Testing a local energy with a kink for a cubic-plus-quartic potential on the line

(a) A particle on the line has H = −d²/dx² + V with V = x⁴ + |x|³/2 (ħ²/2m = 1). E₀ is its lowest energy. It is claimed that ξ = exp(2|x| − 23x²/10 + |x|³/3) has Hξ/ξ ≥ C = 3/5 for x ≠ 0, and hence that E₀ ≥ C. Check the argument and its conclusion.
(b) As in (a), with V = x⁴ + 2|x|³, ξ = exp(2|x| − 38x²/15 + |x|³/3) and C = 16/15.
(c) As in (a), with V = x⁴ + 9|x|³, ξ = exp(2|x| − 16x²/5 + |x|³/3) and C = 12/5.

Bounds are rounded outwards (lower ones down, upper ones up). Gaps and percentages come from the rounded numbers as printed.

(a) The ground state has no node, so work among even states. By symmetry all formulas are written for x > 0.

With W = −ξ′/ξ = −x² + 23x/5 − 2 and U = V + W′ − W²,
  W′ = 23/5 − 2x and W² = x⁴ − 46x³/5 + 629x²/25 − 92x/5 + 4
  U = 97x³/10 − 629x²/25 + 82x/5 + 3/5
  U − 3/5 = 97x³/10 − 629x²/25 + 82x/5 = (97/10)x(x − 629/485)² + 2059x/24250 ≥ 0
so the premise is right. But W jumps from 2 to −2 at the origin, which adds −4δ(x) to U. The argument proves only H + 4δ(x) ≥ 3/5.

For real W(x), integrating ‖ψ′ + Wψ‖² by parts gives H = A†A + U, with A = d/dx + W and U = V + W′ − W² (W(0) = 0 leaves no boundary term). As A†A ≥ 0, E₀ ≥ inf U, and a number lies under U if the difference can be written with no negative term. With W = ax, U = x⁴ + x³/2 − a²x² + a, and inf U is largest near a = 1.16. For W = x,
  W′ = 1 and W² = x²
  U = x⁴ + x³/2 − x² + 1
  U − 5/6 = x⁴ + x³/2 − x² + 1/6 = x(x − 2/3)²(x + 11/6) + (x − 11/27)² + 1/1458 ≥ 0
so E₀ ≥ 5/6 > 0.833. That exceeds C, so the conclusion happens to be true.

Upper bound. The mean energy of any trial state is at least E₀. The state ψ = e^(−a²x²/2) has ⟨xⁿ⁺²⟩/⟨xⁿ⟩ = (n + 1)/(2a²) and ⟨x⟩ = 1/(√π·a), and kinetic energy a²/2. So ⟨H⟩ = a²/2 + 3/(4a⁴) + 1/(2√π·a³), which has a minimum near a = 1.26, and a = 5/4 gives E₀ ≤ 25/32 + 192/625 + 32/(125√π) < 1.233.

So 0.833 ≤ E₀ ≤ 1.233, a gap of 33% of the zero-point energy. Numerically (uncertified) E₀ ≈ 1.2138. On the same scale the lower bound misses it by 31%, and the upper by 1.6%. C = 0.6 lies below the numerical E₀ by 51% of that scale.

(b) With W = −ξ′/ξ = −x² + 76x/15 − 2 and U = V + W′ − W²,
  W′ = 76/15 − 2x and W² = x⁴ − 152x³/15 + 6676x²/225 − 304x/15 + 4
  U = 182x³/15 − 6676x²/225 + 274x/15 + 16/15
  U − 16/15 = 182x³/15 − 6676x²/225 + 274x/15 = (182/15)x(x − 1669/1365)² + 39028x/307125 ≥ 0
so the premise is right. But W jumps from 2 to −2 at the origin, which adds −4δ(x) to U. The argument proves only H + 4δ(x) ≥ 16/15.

With W = ax, U = x⁴ + 2x³ − a²x² + a, and inf U is largest near a = 1.54. For W = 3x/2,
  W′ = 3/2 and W² = 9x²/4
  U = x⁴ + 2x³ − 9x²/4 + 3/2
  U − 6/5 = x⁴ + 2x³ − 9x²/4 + 3/10 = x(x − 1/2)²(x + 3) + (1/2)(x − 3/4)² + 3/160 ≥ 0
so E₀ ≥ 6/5 = 1.2. That exceeds C, so the conclusion happens to be true.

Upper bound. The state ψ = e^(−a²x²/2) has ⟨xⁿ⁺²⟩/⟨xⁿ⟩ = (n + 1)/(2a²) and ⟨x⟩ = 1/(√π·a), and kinetic energy a²/2. So ⟨H⟩ = a²/2 + 3/(4a⁴) + 2/(√π·a³), which has a minimum near a = 1.41, and a = 7/5 gives E₀ ≤ 49/50 + 1875/9604 + 250/(343√π) < 1.587.

So 1.200 ≤ E₀ ≤ 1.587, a gap of 25% of the zero-point energy. Numerically (uncertified) E₀ ≈ 1.5707. On the same scale the lower bound misses it by 24%, and the upper by 1.0%. C ≈ 1.0667 lies below the numerical E₀ by 32% of that scale.

(c) With W = −ξ′/ξ = −x² + 32x/5 − 2 and U = V + W′ − W²,
  W′ = 32/5 − 2x and W² = x⁴ − 64x³/5 + 1124x²/25 − 128x/5 + 4
  U = 109x³/5 − 1124x²/25 + 118x/5 + 12/5
  U − 12/5 = 109x³/5 − 1124x²/25 + 118x/5 = (109/5)x(x − 562/545)² + 5706x/13625 ≥ 0
so the premise is right. But W jumps from 2 to −2 at the origin, which adds −4δ(x) to U. The argument proves only H + 4δ(x) ≥ 12/5.

With W = bx² + ax, U = (1 − b²)x⁴ + (9 − 2ab)x³ − a²x² + 2bx + a, and inf U is largest near a = 2.42 and b = 0.868. For W = 5x²/6 + 29x/12,
  W′ = 5x/3 + 29/12 and W² = 25x⁴/36 + 145x³/36 + 841x²/144
  U = 11x⁴/36 + 179x³/36 − 841x²/144 + 5x/3 + 29/12
  U − 29/12 = 11x⁴/36 + 179x³/36 − 841x²/144 + 5x/3 = x(x − 1/2)²(11x/36 + 77/48) + (529/144)x(x − 27/46)² ≥ 0
so E₀ ≥ 29/12 > 2.416. That exceeds C, so the conclusion happens to be true.

Upper bound. The state ψ = e^(−a²x²/2) has ⟨xⁿ⁺²⟩/⟨xⁿ⟩ = (n + 1)/(2a²) and ⟨x⟩ = 1/(√π·a), and kinetic energy a²/2. So ⟨H⟩ = a²/2 + 3/(4a⁴) + 9/(√π·a³), which has a minimum near a = 1.76, and a = 7/4 gives E₀ ≤ 49/32 + 192/2401 + 576/(343√π) < 2.559.

So 2.416 ≤ E₀ ≤ 2.559, a gap of 5.6% of the zero-point energy. Numerically (uncertified) E₀ ≈ 2.5417. On the same scale the lower bound misses it by 4.9%, and the upper by 0.68%. C = 2.4 lies below the numerical E₀ by 5.6% of that scale.